Josephson array at offset charge 2/5 on the triangular bilayer: moment bootstrap

On the infinite triangular bilayer (one layer directly above the other), each site has a phase θ and an integer charge n = −i∂/∂θ. A site has 6 in-plane bonds and 1 interlayer bond. With ν = n − 2/5 and θ_ij = θ_i − θ_j,
H = ½ Σ ν_i² − (1/8) Σ_in-plane cos θ_ij − (1/16) Σ_interlayer cos θ_ij.
Bound the ground-state energy per site, e.

Bounds and proved ranges are rounded outwards (lower ends down, upper ends up). Gaps come from the rounded bounds.

A first lower bound is an uncertainty relation. Let C + iS = (1/8) Σ_in-plane exp i(θ − θ_j) + (1/16) exp i(θ − θ_interlayer) around a site, so that C² + S² ≤ 169/256. For A = ν − i(0.6)S, A†A ≥ 0 reads ν² ≥ 0.6C − 0.36S². A site's energy is at least ½ν² − ½C ≥ 0.18C² − 0.2C − 1521/12800, so e ≥ −0.175. Using instead ν² ≥ 0.16 and C ≤ 13/16 gives −0.32625.

Trial states give the upper bounds −0.0218 from a mean-field product with ⟨n⟩ = 0.38 and |⟨exp iθ⟩| = 0.67; −0.0245 from a product of clusters of 4 sites.

The bootstrap works with the moments of a large periodic lattice's ground state, which stays a ground state when averaged over the space group, complex conjugation and the global phase. Let 1 be a neighbour of site 0 across an in-plane bond and 2 be a neighbour across an interlayer bond, with a prime for another such neighbour, and average over the choices. Products are Weyl-ordered. Then
e = ½⟨ν²⟩ − (3/8)⟨cos(θ₀ − θ₁)⟩ − (1/32)⟨cos(θ₀ − θ₂)⟩.
Minimizing this under constraints that the ground state obeys gives a lower bound. For any operators O, the matrix ⟨O†O′⟩ is positive (positivity), and ⟨[H, O]⟩ = 0 (stationarity). As no O can lower the energy, the matrix G(O, O′) = ½⟨O†[H, O′] + O′†[H, O]⟩ is positive too (stability). For example,
⟨[H, ν₀ exp i(θ₀ − θ₁)]⟩ = −1/16 − (5/16)⟨cos(θ₁ − θ₁′)⟩ − (1/32)⟨cos(θ₁ − θ₂)⟩ − ⟨ν₀ν₁ cos(θ₀ − θ₁)⟩ + ⟨ν₀² cos(θ₀ − θ₁)⟩ + (1/16)⟨cos(2θ₀ − 2θ₁)⟩ + (5/16)⟨cos(2θ₀ − θ₁ − θ₁′)⟩ + (1/32)⟨cos(2θ₀ − θ₁ − θ₂)⟩ = 0
⟨[H, ν₀ exp i(θ₀ − θ₂)]⟩ = −1/32 − (3/8)⟨cos(θ₁ − θ₂)⟩ − ⟨ν₀ν₂ cos(θ₀ − θ₂)⟩ + ⟨ν₀² cos(θ₀ − θ₂)⟩ + (1/32)⟨cos(2θ₀ − 2θ₂)⟩ + (3/8)⟨cos(2θ₀ − θ₁ − θ₂)⟩ = 0
G(exp(iθ), exp(iθ)) = 1/2 + ⟨ν⟩
G(exp(−iθ), exp(−iθ)) = 1/2 − ⟨ν⟩
G(exp i(θ₀ − θ₁), exp i(θ₀ − θ₁)) = 1

The first rung is positivity for the operators 1, ν₀, and ν_j and exp ±iθ_0j for the 7 neighbours j of site 0. Later rungs add stationarity and stability, which grow with the moments in use, and these groups of operators (not counting any that the first rung has):
phases (26 operators): exp iθ within two steps
two-step (78 operators): exp iθ_ik for two-step paths ijk that contain site 0
doubles (14 operators): exp 2iθ_ij on bonds at site 0
kicks (88 operators): exp iθ_i times 1, ν_i, ν_j or exp iθ_ij, and adjoints, on the same bonds
currents (28 operators): ν_i exp ±iθ_ij there
integers: ⟨O†N(N − 1)O′⟩ is positive for phase factors O, as N = n₀ or n₀ + n_j is a whole number
Each dual certificate is checked in interval arithmetic. Its residual is controlled by a priori bounds from ⟨ν²⟩ ≤ 0.98, which holds because e is at most the energy of n = 0.

Each row keeps the earlier constraints. Where there was a choice, the first column shows the gap that each candidate would leave, and the best was taken. Gaps to −0.0245 are relative to the best trial state's gain over the state n = 0, which is 0.08 + 0.0245 = 0.1045.
gap if added | added | moments | largest matrix | e ≥ | gap | seconds (other candidates excluded)
– | first rung | 25 | 23 | −0.1220 | 93% | 0.02
phases 93%, two-step 75%, doubles 69%, kicks 51%, currents 52%, integers 87%, stationarity 93%, stability 93% | kicks | 93 | 44 | −0.0780 | 51% | 0.09
phases 51%, two-step 51%, doubles 51%, currents 51%, integers 39%, stationarity 50%, stability 51% | integers | 196 | 44 | −0.0650 | 39% | 0.2
phases 39%, two-step 38%, doubles 39%, currents 32%, stationarity 36%, stability 39% | currents | 200 | 51 | −0.0576 | 32% | 0.3
phases 32%, two-step 24%, doubles 30%, stationarity 31%, stability 32% | two-step | 1155 | 129 | −0.0497 | 24% | 4
phases 24%, doubles 24%, stationarity 24%, stability 24% | doubles | 1213 | 143 | −0.0492 | 24% | 3
phases 24%, stationarity 23%, stability 24% | stationarity | 1213 | 143 | −0.0486 | 23% | 4
phases 23%, stability 23% | phases | 1213 | 143 | −0.0486 | 23% | 4
– | stability | 1337 | 143 | −0.0486 | 23% | 4
The last rung has 54 stationarity equations. Its gap is 41% without integers, 33% without currents, 30% without two-step, 24% without doubles, 24% without stationarity and still 23% without any one of stability, phases or kicks.

Some optimal moments of the first and last rungs follow. They are uncertified, and quantities at an optimum use their unrounded values. Extremizing a moment on the last rung, with the energy held below the best trial state's, proves a range for it. A dash marks a first-rung moment that isn't in e, or a range that wasn't calculated.
moment | first rung | last rung | proved range
⟨ν⟩ | – | −0.03 | −0.21 to 0.19
⟨ν²⟩ | 0.16 | 0.31 | 0.24 to 0.42
⟨cos(θ₀ − θ₁)⟩ | 0.50 | 0.50 | 0.35 to 0.58
⟨cos(θ₀ − θ₂)⟩ | 0.512 | 0.484 | –
⟨ν₀ν₁⟩ | – | −0.040 | –
⟨cos(2θ₀ − 2θ₁)⟩ | – | 0.054 | –
The mean charge ⟨n⟩ = ⟨ν⟩ + 2/5 is strictly between 0 and 1, which excludes a Mott insulator of integer filling. In all, −0.0486 ≤ e ≤ −0.0245. Fitted to the last rung's moments, the operator A ≈ ν₀ + 0.032 − 0.19i Σ_in-plane sin θ_0j − 0.15i Σ_interlayer sin θ_0j + 0.073i Σ_in-plane sin 2θ_0j + 0.077i Σ_interlayer sin 2θ_0j has ⟨A†A⟩ = 0.016 before rounding, against 0.31 for its first term alone, so its square is a nearly tight constraint.

With kicks, integers, currents, two-step and doubles added, at other Josephson couplings:
factor | e ≥ | trial state's e | ⟨ν⟩
1/4 | 0.0752 | 0.0785 | −0.41 to −0.13
1/2 | 0.043 | 0.056 | −0.33 to 0.12
2 | −0.279 | −0.236 | −0.31 to 0.30
4 | −0.835 | −0.792 | −0.29 to 0.29